Local energies for the Bose–Hubbard model on a graph of seven sites and twelve bonds

The bonds ⟨ij⟩ are 1–2, 1–3, 2–3, 2–4, 2–5, 2–6, 3–5, 3–6, 3–7, 4–6, 5–6, 6–7. N bosons have H = −Σ t(bᵢ†bⱼ + bⱼ†bᵢ) + Σ U nᵢ(nᵢ − 1)/2. Enclose the lowest eigenvalue E₀ for
  (a) N = 2; t = 2; U = 1
  (b) N = 2; t = 2 on 2–3, 2–6, 3–6 and 1 elsewhere; U = 12
  (c) N = 2; t = 1; U = 1

Bounds are rounded outwards (lower ones down, upper ones up). Percentages come from the rounded numbers as printed.

(a) Use the symmetric wavefunction ψ of the N positions, labelled by the sites' occupations. A hop from a site with n bosons then carries a factor n. No off-diagonal element is positive, so by Perron–Frobenius some ground state is nonnegative and has every symmetry. Up to the site permutations (1 4 7)(2 6 3) and (1 4)(3 6), the amplitudes (with their weights) are ψ₁ on 2000000 (3), ψ₂ on 1100000 (12), ψ₃ on 1001000 (6), ψ₄ on 1000100 (6), ψ₅ on 1000010 (6), ψ₆ on 0200000 (3), ψ₇ on 0110000 (6), ψ₈ on 0100100 (6), ψ₉ on 0000200 (1). The weight w counts the configurations that share an amplitude, times N!/Π nᵢ!. H is symmetric for the squared norm Σ wψ², and ⟨H⟩ = Σ wψ(Hψ)/Σ wψ². On the amplitudes, H acts as
  (Hψ)₁ = ψ₁ − 8ψ₂
  (Hψ)₂ = −2ψ₁ − 2ψ₂ − 2ψ₃ − 2ψ₄ − 2ψ₅ − 2ψ₆ − 2ψ₇
  (Hψ)₃ = −4ψ₂ − 4ψ₅
  (Hψ)₄ = −4ψ₂ − 2ψ₅ − 4ψ₈
  (Hψ)₅ = −4ψ₂ − 4ψ₃ − 2ψ₄ − 4ψ₇
  (Hψ)₆ = −8ψ₂ + ψ₆ − 8ψ₇ − 4ψ₈
  (Hψ)₇ = −4ψ₂ − 4ψ₅ − 4ψ₆ − 4ψ₇ − 4ψ₈
  (Hψ)₈ = −4ψ₄ − 2ψ₆ − 4ψ₇ − 4ψ₈ − 2ψ₉
  (Hψ)₉ = −12ψ₈ + ψ₉
The row sums are −7, −14, −8, −10, −14, −19, −20, −16, −11, so E₀ ≥ −20 (Gershgorin).

For any positive ψ, the lowest level is a weighted average of the entry-by-entry ratios Hψ/ψ, as the overlap of ψ with that nonnegative ground state shows. So the least ratio is a lower bound (Barta), while ⟨H⟩ is an upper bound. ψ = (1, 2, 1, 2, 2, 4, 4, 4, 3) gives Hψ = (−15, −32, −16, −28, −32, −60, −64, −54, −45), with ratios −15, −16, −16, −14, −16, −15, −16, −13.5, −15. The least gives E₀ ≥ −16, and ⟨H⟩ = (−45 − 768 − 96 − 336 − 384 − 720 − 1536 − 1296 − 135)/(3 + 48 + 6 + 24 + 24 + 48 + 96 + 96 + 9) = −886/59 ≤ −15.0169.

ψ = (5, 9, 5, 7, 9, 16, 17, 13, 10) gives Hψ = (−67, −136, −72, −106, −138, −244, −256, −200, −146), with ratios of about −13.4, −15.11, −14.4, −15.14, −15.33, −15.25, −15.06, −15.38, −14.6. The least gives E₀ ≥ −200/13 ≥ −15.3847, and ⟨H⟩ = (−1005 − 14688 − 2160 − 4452 − 7452 − 11712 − 26112 − 15600 − 1460)/(75 + 972 + 150 + 294 + 486 + 768 + 1734 + 1014 + 100) ≤ −15.1333.

Hence −15.3847 ≤ E₀ ≤ −15.1333, a gap of 1.7% of the trial energy's depth below the best unsymmetrized configuration (at 0). Numerically (uncertified) E₀ ≈ −15.1386, so the lower bound has 98% of the slack.

(b) Now
  (Hψ)₁ = 12ψ₁ − 4ψ₂
  (Hψ)₂ = −ψ₁ − 2ψ₂ − ψ₃ − ψ₄ − 2ψ₅ − ψ₆ − ψ₇
  (Hψ)₃ = −2ψ₂ − 2ψ₅
  (Hψ)₄ = −2ψ₂ − ψ₅ − 2ψ₈
  (Hψ)₅ = −4ψ₂ − 2ψ₃ − ψ₄ − 2ψ₇
  (Hψ)₆ = −4ψ₂ + 12ψ₆ − 8ψ₇ − 2ψ₈
  (Hψ)₇ = −2ψ₂ − 2ψ₅ − 4ψ₆ − 4ψ₇ − 2ψ₈
  (Hψ)₈ = −2ψ₄ − ψ₆ − 2ψ₇ − 4ψ₈ − ψ₉
  (Hψ)₉ = −6ψ₈ + 12ψ₉
The row sums are 8, −9, −4, −5, −9, −2, −14, −10, 6, so E₀ ≥ −14.

ψ = (1, 3, 2, 2, 3, 3, 5, 3, 1) gives Hψ = (0, −25, −12, −15, −28, −22, −50, −30, −6), with ratios of about 0, −8.33, −6, −7.5, −9.33, −7.33, −10, −10, −6. The least gives E₀ ≥ −10, and ⟨H⟩ = (−900 − 144 − 180 − 504 − 198 − 1500 − 540 − 6)/(3 + 108 + 24 + 24 + 54 + 27 + 150 + 54 + 1) = −3972/445 ≤ −8.9258.

ψ = (2, 9, 5, 6, 10, 10, 19, 12, 4) gives Hψ = (−12, −80, −38, −52, −90, −92, −178, −112, −24), with ratios of about −6, −8.89, −7.6, −8.67, −9, −9.2, −9.37, −9.33, −6. The least gives E₀ ≥ −178/19 ≥ −9.3685, and ⟨H⟩ = (−72 − 8640 − 1140 − 1872 − 5400 − 2760 − 20292 − 8064 − 96)/(12 + 972 + 150 + 216 + 600 + 300 + 2166 + 864 + 16) = −3021/331 ≤ −9.1268.

Hence −9.3685 ≤ E₀ ≤ −9.1268, a gap of 2.6% of the trial energy's depth below the best unsymmetrized configuration (at 0). Numerically E₀ ≈ −9.1495, so the lower bound has 91% of the slack.

(c) Now
  (Hψ)₁ = ψ₁ − 4ψ₂
  (Hψ)₂ = −ψ₁ − ψ₂ − ψ₃ − ψ₄ − ψ₅ − ψ₆ − ψ₇
  (Hψ)₃ = −2ψ₂ − 2ψ₅
  (Hψ)₄ = −2ψ₂ − ψ₅ − 2ψ₈
  (Hψ)₅ = −2ψ₂ − 2ψ₃ − ψ₄ − 2ψ₇
  (Hψ)₆ = −4ψ₂ + ψ₆ − 4ψ₇ − 2ψ₈
  (Hψ)₇ = −2ψ₂ − 2ψ₅ − 2ψ₆ − 2ψ₇ − 2ψ₈
  (Hψ)₈ = −2ψ₄ − ψ₆ − 2ψ₇ − 2ψ₈ − ψ₉
  (Hψ)₉ = −6ψ₈ + ψ₉
The row sums are −3, −7, −4, −5, −7, −9, −10, −8, −5, so E₀ ≥ −10.

ψ = (1, 2, 1, 2, 2, 4, 4, 3, 2) gives Hψ = (−7, −16, −8, −12, −16, −26, −30, −24, −16), with ratios −7, −8, −8, −6, −8, −6.5, −7.5, −8, −8. The least gives E₀ ≥ −8, and ⟨H⟩ = (−21 − 384 − 48 − 144 − 192 − 312 − 720 − 432 − 32)/(3 + 48 + 6 + 24 + 24 + 48 + 96 + 54 + 4) = −2285/307 ≤ −7.4429.

ψ = (5, 10, 6, 8, 11, 17, 19, 15, 11) gives Hψ = (−35, −76, −42, −61, −78, −129, −144, −112, −79), with ratios of about −7, −7.6, −7, −7.625, −7.09, −7.59, −7.58, −7.47, −7.18. The least gives E₀ ≥ −61/8 = −7.625, and ⟨H⟩ = (−525 − 9120 − 1512 − 2928 − 5148 − 6579 − 16416 − 10080 − 869)/(75 + 1200 + 216 + 384 + 726 + 867 + 2166 + 1350 + 121) ≤ −7.4844.

Hence −7.625 ≤ E₀ ≤ −7.4844, a gap of 1.9% of the trial energy's depth below the best unsymmetrized configuration (at 0). Numerically E₀ ≈ −7.4894, so the lower bound has 96% of the slack.